Casimir bounds for V₁₂ as a polyhedron of 16 triangles and 1 hexagon

Sites 1…6, 9, 10, 12 are V⁴⁺ (s = 1/2); sites 7, 8, 11 are V³⁺ (s = 1). H = Σ J Sᵢ·Sⱼ over 27 bonds (model values, cm⁻¹):
J = 60 on 1–2, 1–3, 1–10, 2–3, 3–4, 4–5, 4–6, 5–6, 5–9, 9–10, 9–12, 10–12
J = 40 on 1–11, 2–7, 2–11, 3–7, 4–7, 5–8, 6–7, 6–8, 8–9, 8–12, 10–11, 11–12
J = 30 on 7–8, 7–11, 8–11
Bound E₀, the lowest of its 13,824 energies, by splitting H into solvable pieces.

Bounds, including those in the coupled state's steps, are rounded outwards (lower ones down, upper ones up). Gaps, the slack and its shares come from the printed numbers.

If H is a sum of pieces, E₀ is at least the sum of their lowest eigenvalues. S(A) sums the spins on the sites A, so S(A)² = Σ s(s+1) + 2Σ Sᵢ·Sⱼ. Two such spins of sizes a and b, coupled to c (written a ⊗ b → c), have S(A)·S(B) = [c(c+1) − a(a+1) − b(b+1)]/2. Images are under the 6 symmetries generated by (1 3)(4 10)(5 9)(6 12)(7 11) and (1 4 9)(2 6 12)(3 5 10)(7 8 11).

Minimizing each bond, E₀ ≥ −12×60×(1/2)×(1/2 + 1) − 12×40×(1/2)×(1 + 1) − 3×30×1×(1 + 1) = −1200. That would need S₇·S(2,3,4,6,8,11) = −4×1 − 2×2 = −8, below its minimum −5.

A star is a site with some of its neighbours. A linear program shares the couplings among stars:
  10 S₇·S(2,3,4,6,8,11) ≥ −10×1×(4 + 1) = −50; likewise S₈·S(5,6,7,9,11,12) and S₁₁·S(1,2,7,8,10,12)
  30 S₁·S(2,3,10,11) ≥ −30×(1/2)×(5/2 + 1) = −52.5 [6 images]
  30 S₂·S(1,3,7,11) ≥ −30×(1/2)×(3 + 1) = −60; likewise S₆·S(4,5,7,8) and S₁₂·S(8,9,10,11)
  5 S₇·S(8,11) ≥ −5×1×(2 + 1) = −15; likewise S₈·S(7,11) and S₁₁·S(7,8)
Pairs in several pieces get their full J: 2×30 = 60 on 1–2, 1–3, 1–10; 30 + 10 = 40 on 1–11, 2–7; 2×10 + 2×5 = 30 on 7–8 (and pairs equivalent by symmetry). So E₀ ≥ −3×50 − 6×52.5 − 3×60 − 3×15 = −690. No weights do better: ⟨Sᵢ·Sⱼ⟩ = −0.5 on 1–2, 1–3, 1–11, 2–7; −0.25 on 1–10; −1.5 on 7–8 (and images) obeys all such inequalities at this energy. But it makes S(7,8,11)² = 6 + 2×(−3×1.5) = −3, below its minimum 0.

Adding triangles:
  10 S₂·S(1,3,7,11) ≥ −10×(1/2)×(3 + 1) = −20; likewise S₆·S(4,5,7,8) and S₁₂·S(8,9,10,11)
  10 S₁·S(2,3,10) ≥ −10×(1/2)×(3/2 + 1) = −12.5; likewise S₃·S(1,2,4), S₄·S(3,5,6), S₅·S(4,6,9), S₉·S(5,10,12) and S₁₀·S(1,9,12)
  20 S(1,2,3)² ≥ 20×(1/2)×(3/2) = 15; likewise S(4,5,6)² and S(9,10,12)²
  20 S(1,10,11)² ≥ 0; likewise S(3,4,7)² and S(5,8,9)²
  15 S(2,7,11)² ≥ 15×(1/2)×(3/2) = 11.25; likewise S(6,7,8)² and S(8,11,12)²
Pairs in several pieces get their full J: 40 + 2×10 = 60 on 1–2, 1–3, 1–10; 30 + 10 = 40 on 2–7 (and pairs equivalent by symmetry). Subtract the squares' s(s+1) terms, 345×0.75 + 150×2 = 558.75. So E₀ ≥ −3×20 − 6×12.5 + 3×15 + 3×11.25 − 558.75 = −615. Bicliques such as S(1,7)·S(2,3,11) gain nothing.

S(A)², S(B)² and S(A)·S(B) commute, so mixed pieces are solvable too, bonded or not:
  −4.4 S₁·S(7,8,9,11,12) + 1.1 S(7,8,9,11,12)² is least at 1/2 ⊗ 1 → 3/2: −4.4×0.5 + 1.1×2 = 0 [6 images]
  2.2 S(1,2,3)·S(7,8,11) + 1.2 S(1,2,3)² + 1.6 S(7,8,11)² is least at 1/2 ⊗ 0 → 1/2: 2.2×0 + 1.2×0.75 + 1.6×0 = 0.9 [3 images]
  22 S₁·S(2,3,10,11) + 2.2 S(2,3,10,11)² is least at 1/2 ⊗ 5/2 → 2: 22×(−1.75) + 2.2×8.75 = −19.25 [6 images]
  29 S₂·S(1,3,7,11) + 3.6 S(1,3,7,11)² is least at 1/2 ⊗ 2 → 3/2: 29×(−1.5) + 3.6×6 = −21.9 [3 images]
  3.2 S(1,7)·S(3,4) − 5.8 S(1,7)² + 4 S(3,4)² is least at 3/2 ⊗ 1 → 1/2: 3.2×(−2.5) − 5.8×3.75 + 4×2 = −21.75 [6 images]
  −3.2 S₁·S₄ ≥ −3.2×(1/2)×(1/2) = −0.8; likewise S₁·S₉, S₃·S₅, S₃·S₁₀, S₄·S₉ and S₅·S₁₀
  −6.6 S₂·S₈ ≥ −6.6×(1/2)×1 = −3.3; likewise S₆·S₁₁ and S₇·S₁₂
Pairs in several pieces get their full J: 29 + 22 + 4.4 + 2.4 + 2.2 = 60 on 1–2; 2×22 + 7.2 + 2×3.2 + 2.4 = 60 on 1–3; 4.4 + 3.2 − 3.2 − 4.4 = 0 on 1–4; 7.2 + 4.4 + 2×2.2 − 4.4 − 11.6 = 0 on 1–7; 2×2.2 − 4.4 = 0 on 1–8; 2×22 + 2×8 = 60 on 1–10; 22 + 7.2 + 4.4 + 2×3.2 + 2×2.2 − 4.4 = 40 on 1–11; 4.4 − 4.4 = 0 on 1–12; 29 + 4.4 + 3×2.2 = 40 on 2–7; 3×2.2 − 6.6 = 0 on 2–8; 7.2 + 3×3.2 + 6×2.2 = 30 on 7–8 (and pairs equivalent by symmetry). Subtract the squares' s(s+1) terms, 98.4×0.75 + 34.2×2 = 142.2. So E₀ ≥ 3×0.9 − 6×19.25 − 3×21.9 − 6×21.75 − 6×0.8 − 3×3.3 − 142.2 = −465.9.

Any state's mean energy bounds E₀ from above. A collinear state with 2, 3, 4, 8, 10 down frustrates 1–11, 2–3, 3–4, 5–6, 5–9, 6–7, 7–11, 9–12, 11–12 and gives −2×30 − 9×20 − 7×15 + 5×15 + 3×20 + 30 = −180. In a coupled state Sᵢ acts as gᵢS(A) (projection theorem), with g = 1 at first. Joining A to B adds the energy K times the product S(A)·S(B), where K = Σ J gᵢgⱼ over the bonds between them:
  Align S(1,7) to 3/2: g = 1/3 for s = 1/2 and 2/3 for s = 1.
  Align S(5,6) to 1: g = 1/2, inner bonds 60×0.25 = 15.
  S(1,7) with S₃, 3/2 ⊗ 1/2 → 1: product (2 − 3.75 − 0.75)/2 = −1.25, K = 60×(1/3) + 40×(2/3) = 140/3, energy −175/3; g scales by (3.75 − 1.25)/2 = 5/4 and −1/4.
  S(1,3,7) with S₁₂, 1 ⊗ 1/2 → 3/2: product (3.75 − 2 − 0.75)/2 = 0.5, K = 0, energy 0; g scales by (2 + 0.5)/3.75 = 2/3 and 1/3.
  S₄ with S(5,6), 1/2 ⊗ 1 → 1/2: product (0.75 − 0.75 − 2)/2 = −1, K = 2×60×(1/2) = 60, energy −60; g scales by (0.75 − 1)/0.75 = −1/3 and 4/3.
  S(1,3,7,12) with S₁₁, 3/2 ⊗ 1 → 3/2: product (3.75 − 3.75 − 2)/2 = −1, K = 40×(5/18) + 30×(5/9) + 40×(1/3) = 370/9, energy −370/9; g scales by (3.75 − 1)/3.75 = 11/15 and 4/15.
  S(1,3,7,11,12) with S₂, 3/2 ⊗ 1/2 → 1: product (2 − 3.75 − 0.75)/2 = −1.25, K = 60×(11/54) + 60×(−11/90) + 40×(11/27) + 40×(4/15) = 860/27, energy −1075/27; g scales by (3.75 − 1.25)/2 = 5/4 and −1/4.
  S(1,2,3,7,11,12) with S₉, 1 ⊗ 1/2 → 3/2: product (3.75 − 2 − 0.75)/2 = 0.5, K = 60×(11/36) = 55/3, energy 55/6; g scales by (2 + 0.5)/3.75 = 2/3 and 1/3.
  S(1,2,3,7,9,11,12) with S₁₀, 3/2 ⊗ 1/2 → 1: product (2 − 3.75 − 0.75)/2 = −1.25, K = 60×(55/324) + 60×(1/3) + 40×(2/9) + 60×(11/54) = 1385/27, energy −6925/108; g scales by (3.75 − 1.25)/2 = 5/4 and −1/4.
  S(1,2,3,7,9,10,11,12) with S(4,5,6), 1 ⊗ 1/2 → 3/2: product (3.75 − 2 − 0.75)/2 = 0.5, K = 60×(−1/3)×(−55/432) + 40×(−1/3)×(275/648) + 40×(275/648)×(2/3) + 60×(5/12)×(2/3) = 24175/972, energy < 12.436; g scales by (2 + 0.5)/3.75 = 2/3 and 1/3.
  S(1…7,9,10,11,12) with S₈, 3/2 ⊗ 1 → 1/2: product (0.75 − 3.75 − 2)/2 = −2.5, K = 2×40×(2/9) + 30×(275/972) + 40×(5/18) + 30×(5/27) + 40×(55/324) = 895/18, energy −4475/36.
So E₀ ≤ 15 − 175/3 − 60 − 370/9 − 1075/27 + 55/6 − 6925/108 + 12.436 − 4475/36 < −351.08, with S = 1/2.

method | certified E₀ | relative gap to −390.53
27 bonds | ≥ −1200.00 | 207%
+ 270 stars | ≥ −690.00 | 77%
+ 16 triangles | ≥ −615.00 | 57%
+ 30 bicliques | ≥ −615.00 | 57%
33 pieces as above | ≥ −465.90 | 19%
best mixed pieces found on pairs, ≤ 6 connected sites, stars or bicliques (0.2 s) | ≥ −460.58 | 18%
SDP, ⟨O†O⟩ ≥ 0 for O linear in the spins (14 moments, <0.1 s) | ≥ −654.21 | 68%
SDP, O quadratic (310 moments, 0.3 s) | ≥ −418.20 | 7.1%
collinear | ≤ −180.00 | 54%
coupled | ≤ −351.08 | 10%
diagonalization (blocks ≤ 733, 0.5 s) | −390.54 to −390.53 | 0

Uncertified ⟨Sᵢ·Sⱼ⟩, averaged over images, in one of the degenerate ground states (coupled state in brackets): −0.177 (−0.076) on 1–2, −0.293 (−0.444) on 1–3, −0.175 (−0.017) on 1–10, −0.392 (−0.452) on 1–11, −0.382 (−0.336) on 2–7, −0.632 (−0.575) on 7–8. The last split's slack, −390.53 + 465.9 = 75.37, divides among its pieces by how far their means in that state (from unrounded correlations) exceed their minima:
piece | mean | minimum | share with images
22 S₁·S(2,3,10,11) + 2.2 S(2,3,10,11)² | −15.3 | −19.25 | 31%
−4.4 S₁·S(7,8,9,11,12) + 1.1 S(7,8,9,11,12)² | 2.55 | 0 | 20%
3.2 S(1,7)·S(3,4) − 5.8 S(1,7)² + 4 S(3,4)² | −19.6 | −21.75 | 17%
29 S₂·S(1,3,7,11) + 3.6 S(1,3,7,11)² | −19.1 | −21.9 | 11%
2.2 S(1,2,3)·S(7,8,11) + 1.2 S(1,2,3)² + 1.6 S(7,8,11)² | 3.2 | 0.9 | 9%
−3.2 S₁·S₄ | 0.15 | −0.8 | 8%
−6.6 S₂·S₈ | −2.48 | −3.3 | 3%
Rounding makes the shares total 99%.

Diagonalization finds S = 1/2 for the ground state. It puts other total spins, led by 3/2, above −351.68, so at least 38.85 cm⁻¹ higher.